Dicke model of 5 + 10 qubits

Qubits with Pauli matrices X, Y, Z form groups of N = 5 and 10, and Σₛ sums over group s. They couple to an untruncated mode through q = a + a† and yₛ = ΣₛXᵢ/√Nₛ. In units of a's quantum,
H = a†a + 0.25Σ₁Zᵢ + 2Σ₂Zᵢ + 0.6qy₁ + 0.4qy₂.
Enclose the ground energy E over all spin sectors, and ⟨q²⟩.

Bounds are rounded outwards (lower ones down, upper ones up), and product states' energies are rounded up. Gaps come from the printed numbers.

With |A|² = A†A, a†a = |a − a†|²/4 + q²/4 − 1/2, so the commuting coordinates x = (q, y₁, y₂) have the potential xᵀKx/4, with K = [1, 1.2, 0.8; 1.2, 0, 0; 0.8, 0, 0]. The qubits' splittings are Δ = 0.5, 4. If each group were an oscillator (Holstein–Primakoff), the squared frequencies would be the eigenvalues of diag(1, 0.5, 4)(K + diag(0, 0.5, 4)), so z³ − 17.25z² + 16.97z + 8.16 = 0 and z ≈ −0.352, 1.43, 16.2. A negative root means that ⟨X⟩ = 0 is unstable at large N, so there is no estimate. A product state with ⟨X⟩ = 0.956, 0.189, and each mode in its best Gaussian state, gives E ≤ −22.3217. Ritz's method on 2046 permutation-symmetric states about ⟨X⟩ = 0 gives E ≤ −22.3703, a gain of C ≈ 0.0486.

From below, subtract |A|²/4 for one operator A on each mode and each qubit, as if the ground state were a Gaussian in x.
For a: A = (a − a†) + 0.919q + 1.253y₁ + 0.165y₂. Its commutator leaves (0.919 − 1)/2 = −0.0405.
For a qubit of group 1: A = −icY + 1.309(X − y₁/√5) + (0.223q + 0.359y₁ − 0.009y₂)/√5. Its own X has the weight 1.309 + (0.359 − 1.309)/5 = 1.119, so c = 0.5/1.119 ≈ 0.44683 makes the commutator supply 0.25Z. In the sum over the group, Σ(X − y/√N)² = N − y² and its cross terms cancel, so the group costs 5(c² + 1.309²)/4 ≤ 2.3915.
For a qubit of group 2: A = −icY + 2.02(X − y₂/√10) + (0.322q − 0.101y₁ + 2.012y₂)/√10. Its own X has the weight 2.02 + (2.012 − 2.02)/10 = 2.0192, so c = 4/2.0192 ≈ 1.98098, and the cost is 10(c² + 2.02²)/4 ≤ 20.0118.
Let W's rows be the linear forms in x that end each A. What is left of K is
K + diag(0, 1.309², 2.02²) − WᵀW = [0.002026, 0.000958, 0.002508; 0.000958, 0.00439, −0.000302; 0.002508, −0.000302, 0.00495].
That is positive semidefinite, with the nonzero pivots 0.0020, 0.0039, 0.0013, so E ≥ −0.0405 − 2.3915 − 20.0118 = −22.4438.

With more digits, and with parts of W left out:
restriction | lower bound | gap/C | time
no x in the mode's A (adiabatic) | −22.822 | 9.3 | 10 ms
W diagonal | −23.890 | 31 | 9 ms
no q in the qubits' A | −22.582 | 4.4 | 9 ms
no y in the mode's A | −22.796 | 8.8 | 9 ms
no restriction | −22.4377 | 1.4 | 8 ms

Re-optimized squares give H + 0.05q² ≥ −22.0364 and H − 0.05q² ≥ −23.0965. Subtracting E ≤ −22.3703 and dividing shows 6.678 ≤ ⟨q²⟩ ≤ 14.524 in the ground state, where a's vacuum has 1.

With one thing changed, and C taken afresh in each row:
change | product state's ⟨X⟩ | its energy | oscillator estimate | E | gap/C
mode–qubit couplings × 0.25 | 0, 0 | −21.250000 | −21.268061 | [−21.267896, −21.267865] | 0.0017
× 0.5 | 0, 0 | −21.2500 | −21.3461 | [−21.3377, −21.3360] | 0.020
× 0.75 | 0.827, 0.086 | −21.463 | unstable | [−21.613, −21.568] | 0.43
× 1.5 | 0.994, 0.485 | −26.156 | unstable | [−26.260, −26.212] | 0.86
× 2 | 0.999, 0.758 | −34.244 | unstable | [−34.350, −34.285] | 1.6
each N × 4 | 0.956, 0.189 | −89.287 | unstable | [−89.392, −89.332] | 1.3
each N × 20 | 0.956, 0.189 | −446.435 | unstable | [−446.537, −446.480] | 1.3